Ising model on the fcc lattice, with J₁, J₃, J₄, J₅ and h

The infinite fcc lattice consists of the integer points (x, y, z) with x + y + z even, with metric R² = x² + y² + z². Each site has a spin σ = ±1, and H = Σ J σᵢσⱼ − Σ h σᵢ, counting each pair once, with couplings labelled by symmetry class.

class | R² | example | pairs per site
1 | 2 | (0,0,0) to (1,1,0) | 6
3 | 6 | (0,0,0) to (2,1,1) | 12
4 | 8 | (0,0,0) to (2,2,0) | 6
5 | 10 | (0,0,0) to (3,1,0) | 12

Bound the ground-state energy per site, E₀, for (J₁, J₃, J₄, J₅, h) = (4, 2, −1, 1, 64), (−3, 3, −2, −2, 8), (4, −3, 3, 4, 99), (−3, −1, 1, 1, 1) and (8, 2, 2, 1, 65).

With spatial averages M = ⟨σ⟩ and C = ⟨σᵢσⱼ⟩, the energy per site is E = 6J₁C₁ + 12J₃C₃ + 6J₄C₄ + 12J₅C₅ − hM. An inequality that holds in every state of a small cluster can be averaged over all the cluster's symmetry images. That makes it a linear constraint on these moments in any configuration, periodic or not. Below, a, b, c, … are the values on a cluster's sites, in order, and brackets give the classes of their pairs. Each step adds a constraint that the last optimum violates, and minimizes E again. The steps were picked from a wider search, with the final certificate known.

For (4, 2, −1, 1, 64), E = −64M + 24C₁ + 24C₃ − 6C₄ + 12C₅. Term by term, E ≥ −130 at the moments (M, C₁, C₃, C₄, C₅) = (1, −1, −1, 1, −1).
On the pair a (0,0,0), b (1,1,0) [in class 1], L₁ = ⟨(1−a)(1−b)⟩ = 1 − 2M + C₁ ≥ 0. It was −2 at the last optimum; now linear programming gives E ≥ −82 at (1, 1, −1, 1, −1).
On (0,0,0), (2,1,1) [in class 3], L₂ = ⟨(1−a)(1−b)⟩ = 1 − 2M + C₃ ≥ 0. It was −2; now E ≥ −66 at (0, −1, −1, 1, −1).
On the triangle a (0,0,0), b (3,1,0), c (0,1,1) [ac in class 1; ab, bc in 5], ⟨(a+b+c)²⟩ = 3 + 2C₁ + 4C₅ ≥ 1, as the sum is odd, so L₃ = 1 + C₁ + 2C₅ ≥ 0. It was −2; now E ≥ −54 at (0, −1, −1, 1, 0).
On (1,2,−1), (0,0,0), (2,1,1) [all pairs in class 3], (a+b+c)² ≥ 1 gives L₄ = 1 + 3C₃ ≥ 0. It was −2; now E ≥ −142/3 at (1/3, −1/3, −1/3, 1, −1/3).
On the tetrahedron a (1,−1,0), b (0,2,0), c (−1,0,1), d (2,1,1) [ac, ad, bc, bd in 3; ab, cd in 5], ⟨(a+b+c+d−1)²⟩ = 5 − 8M + 8C₃ + 4C₅ ≥ 1, so L₅ = 1 − 2M + 2C₃ + C₅ ≥ 0. It was −2/3; now E ≥ −370/9 at (1/9, −7/9, −1/3, 1, −1/9).
On (0,0,0), (2,2,0), (1,0,1) [ac in 1; bc in 3; ab in 4], (a−b+c)² ≥ 1 gives L₆ = 1 + C₁ − C₃ − C₄ ≥ 0. It was −4/9; now E ≥ −118/3 at (1/3, −1/3, −1/3, 1, 1/3).
On (1,−1,0), (0,0,0), (3,1,0) [ab in 1; ac in 4; bc in 5], (a+b−c)² ≥ 1 gives L₇ = 1 + C₁ − C₄ − C₅ ≥ 0. It was −2/3; now E ≥ −38 at (1/2, 0, 0, 1, 0).
The certificate is E + 38 = 18L₁ + 14L₅ + 4L₆ + 2L₇, in which no term is negative. From above, a search of periodic cells suggests σ = −1 only at (0,0,0), with periods (2,0,0), (0,2,0), (0,0,2) (4-site cell, L1₂ order). Per cell 12 of 24, 24 of 48, 0 of 24 and 24 of 48 pairs are antiparallel, which matches the optimum, so E₀ = −38.
Relative to the ordering energy (a uniformly random configuration’s energy minus this one’s), 38, the gap went 242%, 116%, 74%, 42%, 25%, 8.2%, 3.5%, 0, and dropping one constraint reopens it to 53% (L₁), 25% (L₅), 3.5% (L₆) or 3.5% (L₇). For general couplings the multipliers are (3h − 12J₁ − 24J₃ − 24J₅)/4 on L₁, (12J₁ + 24J₃ + 24J₅ − h)/4 on L₅, (12J₁ + 24J₅ − h)/2 on L₆, (12J₁ + 24J₃ − 24J₅ − h)/4 on L₇ and (3h − 36J₁ − 24J₃ − 24J₄ − 24J₅)/4 on (1 − C₄). Varying J₄ alone, the proof holds for J₄ ≤ −1.

For (−3, 3, −2, −2, 8), E = −8M − 18C₁ + 36C₃ − 12C₄ − 24C₅. With L₁ to L₇, E ≥ −206/3 at (1/3, 1, −1/3, 1, 1).
On (0,0,0), (3,1,0), (1,0,1) [ac in 1; bc in 3; ab in 5], (b+c−a)² ≥ 1 gives L₈ = 1 − C₁ + C₃ − C₅ ≥ 0. It was −4/3; now E ≥ −122/3 at (1/3, 1/3, −1/3, 1, 1/3).
On (−2,0,0), (0,2,0), (1,0,1) [bc in 3; ab in 4; ac in 5], (b+c−a)² ≥ 1 gives L₉ = 1 + C₃ − C₄ − C₅ ≥ 0. It was −2/3; now E ≥ −34 at (1/2, 1, 0, 1, 0).
On (0,0,0), (1,1,0), (−1,0,1) [ab, ac in 1; bc in 3], (b+c−a)² ≥ 1 gives L₁₀ = 1 − 2C₁ + C₃ ≥ 0. It was −1; now E ≥ −98/3 at (1/3, 1/3, −1/3, 1/3, 1/3).
On a (0,1,−1), b (0,0,0), c (2,2,0), d (1,0,1) [ab, bd in 1; ac, ad, cd in 3; bc in 4], ⟨(a−b+c+d−1)²⟩ = 5 − 4M − 4C₁ + 6C₃ − 2C₄ ≥ 1, so L₁₁ = 2 − 2M − 2C₁ + 3C₃ − C₄ ≥ 0. It was −2/3; now E ≥ −94/3 at (1/3, 1/9, −1/3, 1/9, 5/9).
The certificate is E + 94/3 = 2L₂ + (4/3)L₄ + 14L₈ + 10L₉ + 2L₁₁. Take σ = −1 only where z ≡ 0 mod 3 (3-site cell). Per cell 8 of 18, 24 of 36, 8 of 18 and 8 of 36 pairs are antiparallel, which matches the optimum, so E₀ = −94/3.
Relative to the ordering energy, 94/3, the gap went 119%, 30%, 8.5%, 4.3%, 0, and dropping one constraint reopens it to 2.1% (L₂), 2.1% (L₄), 30% (L₈), 13% (L₉) or 4.3% (L₁₁). The simpler choice of σ = +1 everywhere has moments (1, 1, 1, 1, 1), so the certificate's nonzero term is L₄ = 4, and it lies (4/3)·4 = 16/3 above the lower bound.

For (4, −3, 3, 4, 99), E = −99M + 24C₁ − 36C₃ + 18C₄ + 48C₅. With L₁ to L₁₁, E ≥ −177 at (1, 1, 1, −1, −1).
On (0,0,0), (3,1,0) [in class 5], L₁₂ = ⟨(1−a)(1−b)⟩ = 1 − 2M + C₅ ≥ 0. It was −2; now E ≥ −111 at (1/3, −1/3, 1, −1, −1/3).
On (0,0,0), (2,2,0) [in class 4], L₁₃ = ⟨(1−a)(1−b)⟩ = 1 − 2M + C₄ ≥ 0. It was −2/3; now E ≥ −99 at (1/3, −1/3, 1, −1/3, −1/3).
On (0,0,0), (3,1,0), (1,2,1) [ac, bc in 3; ab in 5], (a+b−c)² ≥ 1 gives L₁₄ = 1 − 2C₃ + C₅ ≥ 0. It was −4/3; now E ≥ −75 at (1/3, −1/3, 1/3, −1/3, −1/3).
On the tetrahedron a (0,1,−1), b (0,0,0), c (3,1,0), d (1,2,1) [ab in 1; ad, bd, cd in 3; ac, bc in 5], ⟨(a+b+c−d−1)²⟩ = 5 − 4M + 2C₁ − 6C₃ + 4C₅ ≥ 1, so L₁₅ = 2 − 2M + C₁ − 3C₃ + 2C₅ ≥ 0. It was −2/3; now E ≥ −67 at (1/3, −1/3, 1/9, −1/3, −1/3).
On the regular tetrahedron a (0,0,0), b (2,2,0), c (2,0,2), d (0,2,2) [all pairs in class 4], ⟨(a+b+c+d−1)²⟩ = 5 − 8M + 12C₄ ≥ 1, so L₁₆ = 1 − 2M + 3C₄ ≥ 0. It was −2/3; now E ≥ −63 at (1/3, −1/3, 1/9, −1/9, −1/3).
On a (0,0,−2), b (0,−2,0), c (−2,0,0), d (1,1,0), e (1,0,1), f (0,1,1), add these lines, whose means follow the arrows:
  −3(a + b + c + d + e + f) → −18M
  de + df + ef → 3C₁
  ad + be + cf → 3C₃
  ab + ac + bc → 3C₄
  ae + af + bd + bf + cd + ce → 6C₅
Over 2⁶ states the least sum is −7, so L₁₇ = 7 − 18M + 3C₁ + 3C₃ + 3C₄ + 6C₅ ≥ 0. It was −2; now E ≥ −117/2 at (1/2, 0, 5/12, 0, 1/8).
The certificate is E + 117/2 = (27/4)L₁₃ + 15L₁₅ + (3/4)L₁₆ + 3L₁₇. Take σ = −1 only at (0,0,0), (0,3,1), (1,1,2), (1,2,3), with periods (2,0,0), (0,4,0), (0,0,4) (16-site cell). Per cell 44 of 96, 56 of 192, 48 of 96 and 88 of 192 pairs are antiparallel, and the moments are (1/2, 1/12, 5/12, 0, 1/12), so E₀ = −117/2.
Relative to the ordering energy, 117/2, the gap went 203%, 90%, 69%, 28%, 15%, 7.7%, 0, and dropping one constraint reopens it to 2.6% (L₁₃), 12% (L₁₅), 1.8% (L₁₆) or 7.7% (L₁₇). The simpler choice of σ = −1 only where 2x + z ≡ 0 mod 4 (4-site cell, D0₂₂ order) has moments (1/2, 0, 1/3, 1/3, 0), so the certificate's nonzero terms are L₁₃ = 1/3 and L₁₆ = 1, and it lies (27/4)·(1/3) + (3/4)·1 = 3 above the lower bound.

For (−3, −1, 1, 1, 1), E = −M − 18C₁ − 12C₃ + 6C₄ + 12C₅. With L₁ to L₁₇, E ≥ −77/3 at (−1, 5/9, 1/9, −1, −7/9).
On the sites of L₈, (a+b−c)² ≥ 1 gives L₁₈ = 1 − C₁ − C₃ + C₅ ≥ 0. It was −4/9; now E ≥ −23 at (−1, 1, 1, −1, 1).
On (0,0,0), (1,1,0), (2,2,0) [ab, bc in 1; ac in 4], (a−b+c)² ≥ 1 gives L₁₉ = 1 − 2C₁ + C₄ ≥ 0. It was −2; now E ≥ −82/5 at (−2/5, 1/5, 1/5, −3/5, −3/5).
On (0,0,0), (3,1,0), (1,3,0) [bc in 4; ab, ac in 5], (a+b+c)² ≥ 1 gives L₂₀ = 1 + C₄ + 2C₅ ≥ 0. It was −4/5; now E ≥ −16 at (0, 1/3, 1/3, −1/3, −1/3).
On a (1,0,−1), b (0,1,−1), c (−1,−1,0), d (2,0,0), e (0,2,0), f (1,0,1), g (0,1,1), add:
  −(ad + be + df + eg) → −4C₁
  ag + bf − (ac + ae + bc + bd + cf + cg + dg + ef) → −6C₃
  2de → 2C₄
  2(cd + ce) → 4C₅
Over 2⁷ states the least sum is −4, so L₂₁ = 2 − 2C₁ − 3C₃ + C₄ + 2C₅ ≥ 0. It was −2/3; now E ≥ −61/4 at (1/4, 1/2, 0, 0, −1/2).
On a (0,0,0), b (1,1,0), c (3,1,0), d (0,2,0) [ab, bd in 1; ad, bc in a further class 2, with R² = 4; ac, cd in 5], ⟨(a−b+c+d−1)²⟩ = 5 − 4M − 4C₁ + 4C₅ ≥ 1, so L₂₂ = 1 − M − C₁ + C₅ ≥ 0. It was −1/4; now E ≥ −15 at (0, 1/2, 0, 0, −1/2).
The certificate is E + 15 = 3L₁₀ + (1/2)L₁₉ + (1/2)L₂₀ + 5L₂₁ + L₂₂. Take σ = −1 only where x + y − z ≡ 0, 2 mod 8 (4-site cell). Per cell 6 of 24, 24 of 48, 12 of 24 and 36 of 48 pairs are antiparallel, which matches the optimum, so E₀ = −15.
Relative to the ordering energy, 15, the gap went 71%, 53%, 9.3%, 6.7%, 1.7%, 0, and dropping one constraint reopens it to 0.83% (L₁₉), 1.9% (L₂₀), 6.7% (L₂₁) or 1.7% (L₂₂). Dropping just L₁₀ costs nothing. As C₁ = 1/2 − (3/8)L₁₀ + (1/8)L₂₀ − (1/8)L₂₁, any configuration within ε of E₀ has 1/2 − (1/8)ε ≤ C₁ ≤ 1/2 + (1/4)ε.

For (8, 2, 2, 1, 65), E = −65M + 48C₁ + 24C₃ + 12C₄ + 12C₅. With L₁ to L₂₂, E ≥ −60 at (0, −1, −1/3, −1/3, 0).
On (0,0,0), (1,1,0), (1,0,1) [all pairs in class 1], (a+b+c)² ≥ 1 gives L₂₃ = 1 + 3C₁ ≥ 0. It was −2; now E ≥ −43 at (1/3, −1/3, −1/3, −1/9, 1/3).
On the regular tetrahedron a (0,0,0), b (1,1,0), c (1,0,1), d (0,1,1) [all pairs in class 1], ⟨(a+b+c+d−1)²⟩ = 5 − 8M + 12C₁ ≥ 1, so L₂₄ = 1 − 2M + 3C₁ ≥ 0. It was −2/3; now E ≥ −162/5 at (2/5, −1/15, −1/5, −1/15, 1/5).
On a (1,0,−1), b (0,1,−1), c (1,−1,0), d (2,0,0), e (−1,1,0), f (0,2,0), g (0,−1,1), k (−1,0,1), l (2,1,1), m (1,2,1), o (0,0,2), p (1,1,2) [ab, ac, ad, be, bf, cd, cg, dl, ef, ek, fm, gk, go, ko, lm, lp, mp, op in 1; ae, af, ag, al, bc, bd, bk, bm, ck, cl, co, dg, dm, dp, eg, em, eo, fk, fl, fp, gp, kp, lo, mo in 3; ak, am, bg, bl, ce, cp, df, do, ep, fo, gl, km in 4; ao, ap, bo, bp, cf, cm, de, dk, el, fg, gm, kl in 5], ⟨(a+b+c+d+e+f+g+k+l+m+o+p−3)²⟩ = 21 − 72M + 36C₁ + 48C₃ + 24C₄ + 24C₅ ≥ 1, so L₂₅ = 5 − 18M + 9C₁ + 12C₃ + 6C₄ + 6C₅ ≥ 0. It was −22/5; now E ≥ −49/2 at (1/2, 0, 0, 0, 2/3).
On the sites of L₂₅, ⟨(a+b+c+d+e+f+g+k+l+m+o+p−5)²⟩ = 37 − 120M + 36C₁ + 48C₃ + 24C₄ + 24C₅ ≥ 1, so L₂₆ = 3 − 10M + 3C₁ + 4C₃ + 2C₄ + 2C₅ ≥ 0. It was −2/3; now E ≥ −23 at (1/3, −1/9, −2/9, −1/9, 8/9).
The certificate is E + 23 = 10L₂₄ + (5/4)L₂₅ + (9/4)L₂₆. Take σ = −1 only where 3x + z ≡ 0, 2 mod 6 (6-site cell). Per cell 20 of 36, 40 of 72, 8 of 36 and 36 of 72 pairs are antiparallel, and the moments are (1/3, −1/9, −1/9, 5/9, 0), so E₀ = −23.
Relative to the ordering energy, 23, the gap went 161%, 87%, 41%, 6.5%, 0, and dropping one constraint reopens it to 29% (L₂₄), 22% (L₂₅) or 6.5% (L₂₆). The simpler choice of σ = −1 only at (0,0,0), with periods (2,0,0), (0,2,0), (0,0,2) (4-site cell, L1₂ order) has moments (1/2, 0, 0, 1, 0), so the certificate's nonzero term is L₂₅ = 2, and it lies (5/4)·2 = 5/2 above the lower bound.

The searches whose results were kept took 2 s.